Boundary terms in a cluster bound for the Hubbard model with exchange on the checkerboard lattice at n = 1

Spin-½ electrons move on an infinite two-dimensional lattice with sites A and B in each cell. Each cell's bonds, with the far end's cell offset in brackets, are of two types:
  α (sides): A–B, A–B(1,0), B–A(0,1), A–B(1,−1)
  β (diagonals): A–A(1,0), B–B(0,1)
Each site has six bonds.

  H = Σ_bonds [−t T_ij + J S_i·S_j] + Σ_sites U d_i,

with T_ij = Σ_σ (c†_iσ c_jσ + h.c.), n_i = n_i↑ + n_i↓, d_i = n_i↑ n_i↓ and S_i the spin at i. Here t = 1, J = 1 and U = 3. There is n = 1 electron per site, and e is the ground-state energy per site.

Take the cluster A01 B01 B10 B11, with sites numbered 1 to 4 in that order. Sites are named by position, so B10 is site B of cell (1,0). Which equalities between the means of equivalent operators raise its lower bound on e most, starting from equal weights?

Bounds are rounded outwards (lower ones down, upper ones up). Gaps and percentages come from the printed numbers.

Averaging a ground state over the lattice's symmetries keeps its energy and gives equivalent terms equal means. All sites are equivalent. So if a cluster operator h has the same total coefficient, for each type of term, as one cell of H − μ Σ n_i, then 2e − 2μ = ⟨h⟩, which is at least the lowest level λ of h over all sectors of particle number and Sᶻ. Each bound has its own best μ, and a cluster's means refer to a mixture of the lowest states of h with the right density. The cluster has the bonds α 12 13 14, β 34. Equal weights give
  h = −(4/3)(T_12 + T_13 + T_14) − 2 T_34 + 1.5(d_1 + d_2 + d_3 + d_4) + (4/3)(S_1·S_2 + S_1·S_3 + S_1·S_4) + 2 S_3·S_4 − μ[0.5(n_1 + n_2 + n_3 + n_4)],
and e ≥ −3.8436 at μ ≈ 0.00. The largest sector has 36 states. Some of the means that should agree are (uncertified)
  d_1 0.153, d_2 0.267, d_3 0.144, d_4 0.144;
  T_12 1.714, T_13 0.537, T_14 0.537;
  S_1·S_2 −0.438, S_1·S_3 −0.027, S_1·S_4 −0.027;
  n_1 0.962, n_2 1.179, n_3 0.930, n_4 0.930.

Upper bounds come from trial states. Uncorrelated sites, filled at random so as to minimize just the on-site terms, have energy 0. A Hartree–Fock state (local spins up to 0.04, hardly any net spin) gives e ≤ −1.3773. Separate strips holding 7/9 of the bonds, in matrix-product states of bond dimension 120, give e ≤ −1.3112. A gap is the distance from a lower bound to −1.3773, relative to the energy 1.3773 gained over the uncorrelated sites.

If operators F and G are equivalent in the lattice, a multiple of F − G may be added to h, and the best one forces ⟨F⟩ = ⟨G⟩. We write X_ij = Σ_σ (c†_iσ c_jσ + h.c.) n_i,−σ and Y_ij = Σ_σ (c†_iσ c_jσ + h.c.)(n_i,−σ − n_j,−σ)². For the five types of operator whose means disagree most, among simple ones on up to three orbitals, imposing just the most violated relation gives
  Y_12 − Y_14, with mean 1.282: e ≥ −3.4735;
  T_12 − T_14, with mean 1.177: e ≥ −3.4844;
  X_21 − X_41, with mean 0.848: e ≥ −3.5372;
  n_3 T_12 − n_2 T_13, with mean 0.848: e ≥ −3.7541;
  n_4 T_12 − n_2 T_14, with mean 0.848: e ≥ −3.7541.
Each step below makes such trials and keeps the best, reoptimizing all coefficients. An arrow is a translation, and ~ another symmetry.
step | F | G | their sites | ⟨F⟩, ⟨G⟩ before | both after | lower bound | its rise as a share of the starting gap
1 | Y_12 | Y_14 | A01 B01 ~ A01 B11 | 1.581, 0.299 | 0.876 | −3.4735 | 15%
2 | X_21 | X_31 | B01 A01 ~ B10 A01 | 1.004, 0.262 | 0.257 | −3.2987 | 7.1%
3 | S_1·S_3 | S_1·S_2 | A01 B10 ~ A01 B01 | 0.073, −0.560 | −0.163 | −3.0839 | 8.7%
4 | n_2 | n_4 | B01 → B11 | 1.663, 0.712 | 1.040 | −2.9460 | 5.6%
5 | T_12 | T_14 | A01 B01 ~ A01 B11 | 0.913, 0.547 | 0.866 | −2.9273 | 0.8%
6 | n_3 S_1·S_4 | n_4 S_1·S_3 | B10 A01 B11 ~ B11 A01 B10 | 0.001, −0.158 | −0.076 | −2.8978 | 1.2%
7 | Y_12 | Y_13 | A01 B01 ~ A01 B10 | 0.494, 0.340 | 0.459 | −2.8852 | 0.5%
8 | n_2 d_4 | n_4 d_2 | B01 B11 ~ B11 B01 | 0.224, 0.101 | 0.194 | −2.8536 | 1.3%
9 | n_1 n_2 | n_1 n_3 | A01 B01 ~ A01 B10 | 0.939, 0.806 | 0.871 | −2.8448 | 0.4%

At step 3 the largest mismatch, 0.736 between n_3 T_14 and n_4 T_13, would have gained 0.0570, against 0.2148 for the one kept. Steps 1, 2, 6, 7, 8 and 9 bring in operators that h did not contain. Rounded to three decimals, the final certificate, at μ = 4.463, adds to h
  −0.253(Y_12 − Y_14) + 0.271(X_21 − X_31) + 1.226(S_1·S_3 − S_1·S_2) + 1.066(n_2 − n_4) + 0.769(T_12 − T_14) + 0.716(n_3 S_1·S_4 − n_4 S_1·S_3) + 0.514(Y_12 − Y_13) + 0.661(n_2 d_4 − n_4 d_2) + 0.267(n_1 n_2 − n_1 n_3).
With 0, 1, 2, … electrons the lowest levels are about 0.00, −6.35, −13.52, −14.616, −14.616, −14.616, −14.585, −13.09, −11.85. The proved minimum gives e ≥ [−14.6165 + 4.463 × 2]/2 ≥ −2.8453. A separate certificate, not shown, has less rounded coefficients, and its own minimum over all particle numbers gives −2.8448.

Optimizing the weights of H's terms imposes 10 relations and gives −2.7925. Whole families, with P_ij = c†_i↑ c†_i↓ c_j↓ c_j↑ + h.c., S_ij = ½ c†_i σ c_j + h.c. (σ being the Pauli matrices) and R_kij = c†_k↑ c†_k↓ (c_i↓ c_j↑ + c_j↓ c_i↑) + h.c., add to that:
family | more relations | lower bound | share of that gap closed
+ d_k T_ij | 3 | −2.7860 | 0.5%
+ n_k T_ij | 3 | −2.7871 | 0.4%
+ S_k·S_ij | 3 | −2.7876 | 0.3%
+ X_ij | 8 | −2.7883 | 0.3%
+ d_k S_i·S_j | 3 | −2.7890 | 0.2%
+ Y_ij | 2 | −2.7892 | 0.2%
+ P_ij | 2 | −2.7898 | 0.2%
+ n_i d_j | 8 | −2.7911 | 0.1%
+ n_i n_j | 2 | −2.7914 | 0.1%
+ the families on up to two orbitals together | 24 | −2.7851 | 0.5%
+ the families on up to three orbitals together | 42 | −2.7448 | 3.4%
The first eight families' largest mismatches at the optimized weights are d_2 T_13 0.270 against d_3 T_12 0.101; n_2 T_13 0.990 against n_3 T_12 0.856; S_2·S_13 0.092 against S_3·S_12 0.040; X_32 0.006 against X_23 −0.246; d_3 S_1·S_2 −0.025 against d_2 S_1·S_3 −0.039; Y_12 0.760 against Y_13 0.518; P_12 0.185 against P_13 0.039; n_3 d_1 0.166 against n_2 d_1 0.117.
The families R_kij, n_k S_i·S_j and d_i d_j, with eight relations in all, gain next to nothing alone and have no row. The last row took 0.2 s from a warm start, and the nine chosen relations reach 91% of its gain over their starting point.

The gap 1.3675 of the best bound splits among the terms of H by the difference of their uncertified means:
term | coefficient per site | mean in the bound | in the best trial state | part of the gap
d_i | 3 | 0.1969 | 0.2480 | 0.153
T_ij on α bonds | −2 | 0.8284 | 0.7284 | 0.200
S_i·S_j on α bonds | 2 | −0.1301 | −0.0517 | 0.157
T_ij on β bonds | −1 | 1.1591 | 0.5364 | 0.623
S_i·S_j on β bonds | 1 | −0.2595 | −0.0248 | 0.235

Result: −2.7448 ≤ e ≤ −1.3773, a gap of 99%. The lower bound comes from adding the families on up to three orbitals together, by a separate certificate that is not shown.